Rabi model: second level of a sector

A doublet (σz = ±1, σ₊ = σ₋† = |↑⟩⟨↓|) couples to an untruncated oscillator a. In units of a's quantum,
H = a†a + σz + 0.4(a + a†)(σ₊ + σ₋).
Enclose the second-lowest eigenvalue E among the states that H connects to |0,↑⟩ (no quanta).

Bounds are rounded outwards (lower ones down, upper ones up). Gaps and percentage errors come from the printed numbers.

aσ₋ annihilates |0,↑⟩, and a†σ₋ and a†σ₊ alternately generate |0,↑⟩, |1,↓⟩, |2,↑⟩, |3,↓⟩, |4,↑⟩, …. In this chain d(n) = ⟨n|H|n⟩ and β(n) = ⟨n−1|H|n⟩², counting sites from 0.
|2j,↑⟩: d(2j) = 2j + 1, β(2j) = 0.16(2j).
|2j+1,↓⟩: d(2j+1) = (2j+1) − 1 = 2j, β(2j+1) = 0.16(2j+1).
Thus d = 1, 0, 3, 2, 5, 4, 7, 6, … and β = 0, 0.16, 0.32, 0.48, 0.64, 0.8, 0.96, 1.12, ….

For any weight q > 0, a link can lower the energy by at most qψ(n)² + (β/q)ψ(n−1)², by a completed square. So H ≥ diag R, with R(n) = d(n) − q(n) − β(n+1)/q(n+1) and q(0) = 0. For the tail, q(2j) = 0.64(2j) and q(2j+1) = 0.2(2j+1) give
R(2j) = 2j + 1 − 0.64(2j) − 0.8 = 0.72j + 0.2,
R(2j+1) = 2j − 0.2(2j+1) − 0.25 = 1.6j − 0.45.
Beyond site 5, R(n) ≥ R(6) = 2.36 ≥ x = 1.114, so there the pivots of H − x, eliminated inwards by p(n) = d(n) − x − β(n+1)/p(n+1), are at least q(n). From q(6) = 3.84, rounding down:
p(5): 2.886 − 0.96/3.84 → 2.636
p(4): 3.886 − 0.8/2.636 → 3.582
p(3): 0.886 − 0.64/3.582 → 0.707
p(2): 1.886 − 0.48/0.707 → 1.207
p(1): −1.114 − 0.32/1.207 → −1.38
p(0): −0.114 + 0.16/1.38 → 0.001
With one negative pivot, Sylvester's law of inertia allows at most one level below x, so E ≥ 1.114.

Cutting the chain after site 5 can only raise each level (Ritz). At x = 1.117, rounding up:
p(5): 2.883 → 2.883
p(4): 3.883 − 0.8/2.883 → 3.606
p(3): 0.883 − 0.64/3.606 → 0.706
p(2): 1.883 − 0.48/0.706 → 1.204
p(1): −1.117 − 0.32/1.204 → −1.382
p(0): −0.117 + 0.16/1.382 → −0.001
Two are negative, so E < 1.117.

Likewise, with more digits and enough sites to converge, for levels 1 to 3:
level | uncoupled | lower | upper
1 | 0 | −0.2359 | −0.2358
2 | 1 | 1.1158 | 1.1159
3 | 2 | 1.5203 | 1.5204
Levels 2 and 3 stay at least 0.404 apart.

Levels 1 to 3 have the mean spacing D ≈ 0.878. Each row is a separate certificate, whose pivots keep more digits than the worked ones.
last site kept | lower (pivots) | upper (chain cut there) | gap/D | time
1 | 0.92 (tail) | 1.15 | 0.26 | 2 ms
2 | 1.113 | 1.124 | 0.013 | 3 ms
3 | 1.1144 | 1.1180 | 0.0041 | 4 ms
4 | 1.11531 | 1.11603 | 8.2e-4 | 4 ms
6 | 1.1158103 | 1.1158126 | 2.6e-6 | 3 ms
7 | 1.115811929 | 1.115811961 | 3.6e-8 | 3 ms
(tail): set by the least R further out.

The uncertified eigenvector's largest weights are 89.2% on |0,↑⟩ and 7.5% on |1,↓⟩, with ⟨a†a⟩ ≈ 0.159 and ⟨σz⟩ ≈ 0.818. Second-order perturbation theory about site 0 gives 1 + 0.16/1 ≈ 1.1600, which is too high by 5.0% of D. Fourth order adds (0.16/(−1)²)(0.16/(−1) − 0.32/2) ≈ −0.0512, and the sum, 1.1088, is too low by 0.80% of D.